Three proposed lower bounds for 9 electrons (6 up, 3 down) in a 3D trap

In the 3D continuum and in oscillator units, 9 electrons (6 up, 3 down) have H = Σ (pᵢ² + rᵢ²)/2 + Σ 6/rᵢⱼ, with 36 pairs. E is the lowest energy.
Test these claims.
(a) Use 1/r ≥ 3/(2·4.0) − r²/(2·4.0³). Each electron's 8 partners reduce its spring constant by 48/4.0³, and the terms rᵢ·rⱼ average to zero, so E ≥ (45/2)·√(1 − 48/4.0³) + 324/4.0.
(b) The oscillator shells give at least 45/2, and by convexity the classical potential energy is at least 324/54^(1/3), so E ≥ 45/2 + 324/54^(1/3).
(c) Use 1/r ≥ 3/(2·4.0) − r²/(2·4.0³). An antisymmetric state of 9 fermions needs 13 quanta, so E ≥ 3/2 + 25·√(1 − 54/4.0³) + 324/4.0.

Final and intermediate bounds are rounded outwards (lower ones down, upper ones up) unless marked otherwise, with their coefficients rounded in the safe direction. The gap comes from the printed bounds.

1. A determinant. Fill the unit oscillator's orbitals, labelled by Cartesian quanta: (0,0,0) (1,0,0) (0,1,0) (0,0,1) (1,0,1) (0,1,1) for spin up; (0,0,0) (1,0,0) (0,1,0) for spin down. The pair distribution follows from the form factors ⟨a|e^(ik·r)|b⟩, quoted without e^(−x/2), where x = k²/2. Each mode contributes the Laguerre polynomial Lₙ(y) on the diagonal, and the squared modulus (m!/n!)y^(n−m)[Lₘ^(n−m)(y)]² between m < n quanta, with y half the square of that component of k.
Averaged over directions, the square of the diagonal form factors' sum is 81 − 54x + 11.4x² − 0.8x³ + 8x⁴/315.
Exchange removes the sum of all squared moduli, 6 + 5x²/3 + 8x⁴/315 (spin up) and 3 + 8x²/15 (spin down).
Halving the rest, Σ⟨e^(ik·rᵢⱼ)⟩ = (36 − 27x + 4.6x² − 0.4x³)e^(−x). By Fourier transformation, xʲe^(−x) adds to ⟨rˢ⟩ the Gaussian's value times (−s/2)(1 − s/2)…(j − 1 − s/2).
In Σ⟨1/rᵢⱼ⟩ the powers of x count as 1, 1/2, 3/4, 15/8 times √(2/π), which gives (36 − 27/2 + 3.45 − 3/4)·√(2/π) ≤ 20.107.
No particle can lose a quantum, so the centre of mass is in its ground state, and the relative motion has the oscillator energy 9 + 12 = 21, half of it kinetic.

2. The upper bound. Stretching only the relative coordinates by t gives ⟨H⟩ ≤ 3/2 + 21/(2t²) + 21t²/2 + 120.65/t. At t = 1.8, E ≤ 105.8.

3. A bound that holds. 1/r is convex in r², so 1/r ≥ 3/(2d) − r²/(2d³) for any d > 0, which leaves a solvable oscillator. The sum of rᵢⱼ² is the particle number times the sum of squared distances from the centre of mass, so only the relative modes soften, to a frequency Ω. Here Ω² = 1 − 54/d³ and the constant is 324/d. Filling shells, the relative modes give at least 21Ω. At and near the optimized d:
d = 4: Ω = √(1 − 54/4³) ≥ 0.3952 and E ≥ 3/2 + 21·0.3952 + 324/4 ≥ 90.7
d = 4.9: Ω = √(1 − 54/4.9³) ≥ 0.7355 and E ≥ 3/2 + 21·0.7355 + 324/4.9 ≥ 83.0

4. The claims.
(a) comes to about 92.3, which the bounds here don't decide. The argument fails. Σ rᵢ·rⱼ over pairs can be as low as −Σ rᵢ²/2, which replaces 8 by 9 for the relative modes.
(b) comes to 108.2 (rounded down), and is false: the trial state lies at least 2.4 below it. Both numbers use the whole trap.
(c) comes to about 92.4, which the bounds here don't decide. The argument fails. The spatial function is antisymmetric only within the 6 up and the 3 down, which needs nine quanta.

Result: 90.7 ≤ E ≤ 105.8. The gap is 18.1% of the trial energy's rise above the free level, 105.8 − 45/2 = 83.3.